Bound states of a network with seven attractive vertices and one lead

The wires are AC, EG, EH, GI, HJ, IK, JL of length 1; AB, AD, BE, CG, DF, FK, FL of length 2. A half-infinite lead starts at C. A continuous ψ has the energy ∫ψ′² + Σαψ(vertex)², with α = −3 at E, I, J and K; α = −2 at A, B and H; α = 0 at C and F; α = 2 at D, G and L. Count the levels λ = −κ² below the continuum, and bound them.

Bounds on λ and κ are rounded outwards (lower ones down, upper ones up), and for the supersolution κ coth κℓ is rounded down and κ/sinh κℓ up. Percentages and factors come from the printed bounds, and are rounded up.

For given vertex values, named after the vertices, the least energy is approached with ψ linear on the wires and nearly constant on the leads:

−B² + 3C²/2 + 3D² − E²/2 + 3F²/2 + 9G²/2 − I² − J² − 3K²/2 + 7L²/2 − AB − 2AC − AD − BE − CG − DF − 2EG − 2EH − FK − FL − 2GI − 2HJ − 2IK − 2JL
= −(B + A/2 + E/2)² + (3/2)(C − 2A/3 − G/3)² + 3(D − A/6 − F/6)² − (I + G + K)² − (J + H + L)² + (H − E + L)² − (1/2)(K + F − 2G)² + (7/2)(L + 2E/7 − F/7)² − (1/2)(A − E/2 + F/6 + 2G/3)² − (79/56)(E − 17F/237 + 196G/237)² + (1327/711)(F − 731G/1327)² + (10555/1327)G².

With six negative squares, there are exactly six negative levels.

Cutting every wire at its midpoint lowers all levels, and forcing ψ = 0 at a vertex's neighbours raises the lowest. Either way, each attractive vertex is left at the centre of a star, whose κ solves one equation.

vertex | cut star | pinned star
A | κ[tanh(κ/2) + 2 tanh(κ)] = 2, κ ≤ 1.005 | unbound: Σ1/ℓ = 2 ≥ 2
B | κ[2 tanh(κ)] = 2, κ ≤ 1.2 | κ[2 coth(2κ)] = 2, κ ≥ 0.957
E | κ[2 tanh(κ/2) + tanh(κ)] = 3, κ ≤ 1.421 | κ[2 coth(κ) + coth(2κ)] = 3, κ ≥ 0.631
H | κ[2 tanh(κ/2)] = 2, κ ≤ 1.544 | unbound: Σ1/ℓ = 2 ≥ 2
I, J | κ[2 tanh(κ/2)] = 3, κ ≤ 1.981 | κ[2 coth(κ)] = 3, κ ≥ 1.28
K | κ[tanh(κ/2) + tanh(κ)] = 3, κ ≤ 1.803 | κ[coth(κ) + coth(2κ)] = 3, κ ≥ 1.4

So −3.93 ≤ λ₁ ≤ −1.96.

For given vertex values, the least energy plus κ²∫ψ² is a quadratic form. Its matrix Q has the diagonal α + κ×(leads) + Σκ coth κℓ and the off-diagonals −κ/sinh κℓ. At κ = 1.75, (κ coth κℓ, κ/sinh κℓ) is (1.858, 0.628) for ℓ = 1; (1.753, 0.106) for ℓ = 2. Rounded down and applied to (1, 1, 1, 1, 2, 2, 5, 2, 50, 3, 52, 1), Q gives

A: 3.364×1 − 0.106×(1 + 1) − 0.628×1 = 2.524
B: 1.506×1 − 0.106×(1 + 2) = 1.188
C: 5.361×1 − 0.628×1 − 0.106×5 = 4.203
D: 5.506×1 − 0.106×(1 + 2) = 5.188
E: 2.469×2 − 0.106×1 − 0.628×(5 + 2) = 0.436
F: 5.259×2 − 0.106×(1 + 52 + 1) = 4.794
G: 7.469×5 − 0.106×1 − 0.628×(2 + 50) = 4.583
H: 1.716×2 − 0.628×(2 + 3) = 0.292
I: 0.716×50 − 0.628×(5 + 52) = 0.004
J: 0.716×3 − 0.628×(2 + 1) = 0.264
K: 0.611×52 − 0.106×2 − 0.628×50 = 0.16
L: 5.611×1 − 0.106×2 − 0.628×3 = 3.515

Such a positive vector with no negative row (a supersolution) makes Q positive semidefinite, so λ₁ ≥ −3.0625. In general Q has one negative pivot for each level below −κ². Take the pivots from A to L.

At κ = 1.746 they are 3.35, 1.50, 5.23, 5.50, 2.45, 5.25, 7.30, 1.55, 0.657, 0.456, 0.0017, 4.68, and at 1.745 the negative one is K's −0.0024, so −3.0486 ≤ λ₁ ≤ −3.0450.
At κ = 1.592 they are 2.92, 1.19, 4.76, 5.19, 2.04, 4.79, 6.83, 1.23, 0.392, 0.087, −0.848, 0.083, and at 1.591 the negative ones are K's −0.86 and L's −0.084, so −2.5345 ≤ λ₂ ≤ −2.5312.
At κ = 1.078 they are 1.57, 0.174, 3.01, 4.16, 0.446, 3.31, 4.20, −1.41, −0.375, 0.297, 0.736, 0.354, and at 1.077 the negative ones are H's −1.5, I's −0.38 and L's −0.16, so −1.1621 ≤ λ₃ ≤ −1.1599.
At κ = 0.862 they are 1.07, −0.257, 2.55, 3.77, 0.738, 2.73, 4.38, −0.827, −0.656, 0.496, 0.135, 0.101, and at 0.861 the negative ones are B's −0.26, H's −0.84, I's −0.66 and L's −0.16, so −0.7431 ≤ λ₄ ≤ −0.7413.
At κ = 0.718 they are 0.774, −0.561, 1.93, 3.44, 0.324, 2.37, 2.76, −4.46, −0.824, −0.444, 0.023, 0.700, and at 0.717 the negative ones are B's −0.56, H's −4.5, I's −0.82, J's −0.45 and L's −0.0095, so −0.5156 ≤ λ₅ ≤ −0.5140.
At κ = 0.389 they are 0.244, −1.65, 0.128, −3.34, 1.92, 1.72, 2.32, −1.26, −1.04, 0.052, −2.69, 0.804, and at 0.388 the negative ones are B's −1.7, D's −3.7, H's −1.3, I's −1.0, J's −0.0061 and L's −0.34, so −0.15133 ≤ λ₆ ≤ −0.15054.

Against those upper bounds, κ² of the deepest cut stars overstates the binding energies by at most 29%, 56%, a factor of 2.9, a factor of 3.3, a factor of 4.0 and a factor of 9.6, and the supersolution, with κ set just above the numerical ground state's, overstates the first by at most 0.58%.